Bounds on the spin states of a ligand-centred triangle of three spin-1 ions, with a hole

The cluster has eight orbitals and nine electrons, with model parameters in eV:
- ions A, B and C: orbitals d₁ and d₂ at ε = −12; U = 8, J = 1
- ligand L: orbitals x and y at ε = 0; no interaction
Each atom has Σ εᵢnᵢ + U Σ nᵢ↑nᵢ↓, plus Kanamori's (U − 5J/2)nᵢnⱼ − 2J Sᵢ·Sⱼ + J(c†ᵢ↑c†ᵢ↓cⱼ↓cⱼ↑ + h.c.) for each pair of its orbitals. The hopping −t Σσ (c†ᵢσ cⱼσ + h.c.) has t = 1 for A(d₁)–L(x); t = −0.5 for B(d₁)–L(x) and C(d₁)–L(x); t = 0.87 for B(d₁)–L(y); t = −0.87 for C(d₁)–L(y).

E(S) is this finite model's lowest energy with total spin S, measured from −57 eV, the rounded minimum without hopping. Which spin is lowest, and how much of the Hilbert space does a proof need?

Bounds are rounded outwards (lower ones down, upper ones up, after a tiny safety margin that can shift even round values). Unless stated otherwise, differences and percentages come from the printed numbers.

Write n(s) for an atom with n electrons and spin s. The atomic multiplets used below are
- A, B and C: 1(1/2) at −12; 2(1) at −19; 2(0) at −17; 3(1/2) at −17
- L: 0 for any filling

Sort the states of spin S into classes by the multiplet on each atom, merging classes that differ by a symmetry of the bond pattern. If a state's parts have lengths xₖ, then ⟨H⟩ ≥ Σ fₖxₖ² − 2Σ τₖₗxₖxₗ, where fₖ is class k's atomic energy and τₖₗ, for l < k, is the norm of the hopping between two classes. So this comparison matrix's lowest eigenvalue bounds E(S) from below. H also conserves the parity of the electron count in each of {A(d₁), B(d₁), C(d₁), L(x), L(y)}, A(d₂), B(d₂) and C(d₂), so each parity sector can have its own matrix, and E(S) is at least the least of their bounds. Numerically a lowest state lies in (even, odd, odd, odd) for S = 1/2 and 7/2. There the matrix has 21 classes for S = 1/2 and two classes for S = 7/2, of which the table lists the main ones.

class | A B C L | f | τ to earlier rows, S = 1/2 | τ to earlier rows, S = 7/2 | x² at the bound, S = 1/2 | true weight
1 | 2(1) 2(1) 2(1) 3(1/2) | 0 | – | – | 0.333 | 0.513
2 | 2(1) 2(1) 2(0) 3(1/2) | 2 | – | no such state | 0.082 | 0.021
3 | 3(1/2) 2(1) 2(1) 2(0) | 2 | 1.53 to 1, 0.710 to 2 | no such state | 0.168 | 0.182
4 | 3(1/2) 2(1) 2(1) 2(1) | 2 | 1.23 to 1, 0.869 to 2 | 1.23 to 1 | 0.175 | 0.153
5 | 2(1) 2(0) 2(0) 3(1/2) | 4 | – | no such state | 0.005 | 0.0002
6 | 3(1/2) 2(1) 2(0) 2(0) | 4 | 1.36 to 2, 0.939 to 5 | no such state | 0.033 | 0.003
7 | 3(1/2) 2(1) 2(0) 2(1) | 4 | 1.11 to 2, 1.07 to 5 | no such state | 0.023 | 0.007
8 | 3(1/2) 3(1/2) 2(1) 1(1/2) | 4 | 1.50 to 3, 1.83 to 4, 1.16 to 6, 0.870 to 7 | no such state | 0.104 | 0.077
9 | 3(1/2) 3(1/2) 2(0) 1(1/2) | 6 | 1.16 to 6, 1.45 to 7 | no such state | 0.007 | 0.001
10 | 3(1/2) 3(1/2) 3(1/2) 0(0) | 6 | 2.13 to 8, 1.23 to 9 | no such state | 0.009 | 0.006
11 | 2(1) 2(1) 1(1/2) 4(0) | 7 | 1.50 to 1, 0.710 to 2 | no such state | 0.020 | 0.022
12 | 2(1) 2(0) 1(1/2) 4(0) | 9 | 1.33 to 2, 0.870 to 5 | no such state | 0.003 | 0.0002
13 | 3(1/2) 2(1) 1(1/2) 3(1/2) | 9 | 1.23 to 3, 1.59 to 4, 1.00 to 6, 0.710 to 7, 1.42 to 11, 1.00 to 12 | no such state | 0.028 | 0.012
14 | 3(1/2) 3(1/2) 1(1/2) 2(0) | 11 | 1.23 to 8, 0.710 to 9, 1.51 to 13 | no such state | 0.003 | 0.002
the rest | … | … | … | … | 0.007 | 0.0004

With their entries unrounded, the whole matrices' lowest eigenvalues are at least −2.341 and −0.586. Next, keep all states below a cut in f. Alone they give an upper bound. Keeping their coupling to the rest, whose own block is replaced by floors from its comparison matrix, gives a lower bound. For S = 1/2 the cuts keep 8, 92, 320, 994 and 1734 of 2352 states. The last row is a verified diagonalization, and the others took 55 s in all.

method | E(1/2) | E(3/2) | E(5/2) | E(7/2)
classes by charge alone | ≥ −2.549 | ≥ −2.441 | ≥ −1.846 | ≥ −0.586
classes by multiplet | ≥ −2.770 | ≥ −2.829 | ≥ −2.222 | ≥ −0.586
classes by multiplet and parity | ≥ −2.341 | ≥ −2.415 | ≥ −2.014 | ≥ −0.586
cut at 1 eV | [−2.341, 0.001] | [−2.415, 0.001] | [−2.014, 0.001] | [−0.586, 0.001]
cut at 3 eV | [−2.341, −1.209] | [−2.415, −1.209] | [−1.811, −1.150] | [−0.586, −0.585]
cut at 6 eV | [−2.204, −1.524] | [−2.037, −1.508] | [−1.613, −1.363] | [−0.586, −0.585]
cut at 10 eV | [−1.870, −1.845] | [−1.842, −1.819] | [−1.607, −1.602] | [−0.586, −0.585]
cut at 16 eV | [−1.869, −1.867] | [−1.841, −1.839] | [−1.607, −1.606] | [−0.586, −0.585]
all states | [−1.8688, −1.8687] | [−1.8410, −1.8409] | [−1.6064, −1.6063] | [−0.5855, −0.5854]

For S = 1/2 the multiplet bound in the sector shown misses the last row's upper end by 0.4723 eV, or 25% of |E(1/2)|, which measures the gain from hopping. Making the true state's couplings between classes all negative accounts for <0.1% of the unrounded slack; that part is interference around loops of classes. Finer classes needn't help: for S = 1/2, 3/2 and 5/2, splitting the charge classes by multiplet lowers the bound. The ground state is a doublet, and the quartet is 27.7 to 27.9 meV higher. Given its upper bound, the rows down to the cut at 10 eV already exclude the other spins shown. Comparing the bounds by multiplet and parity with each other would wrongly favour S = 3/2.

With every hopping scaled, the bound by multiplet and parity and a numerical eigenvector give these brackets.

factor | E(1/2) | E(3/2) | E(5/2) | E(7/2) | width/|E(1/2)|
0.25 | [−0.1420, −0.1360] | [−0.149, −0.135] | [−0.149, −0.125] | [−0.04624, −0.04623] | 4.4%
0.5 | [−0.581, −0.524] | [−0.605, −0.520] | [−0.578, −0.473] | [−0.17408, −0.17407] | 11%
1.5 | [−4.973, −3.684] | [−4.925, −3.630] | [−3.818, −3.039] | [−1.09906, −1.09905] | 35%
2 | [−8.379, −5.746] | [−8.083, −5.682] | [−5.774, −4.614] | [−1.65617, −1.65616] | 46%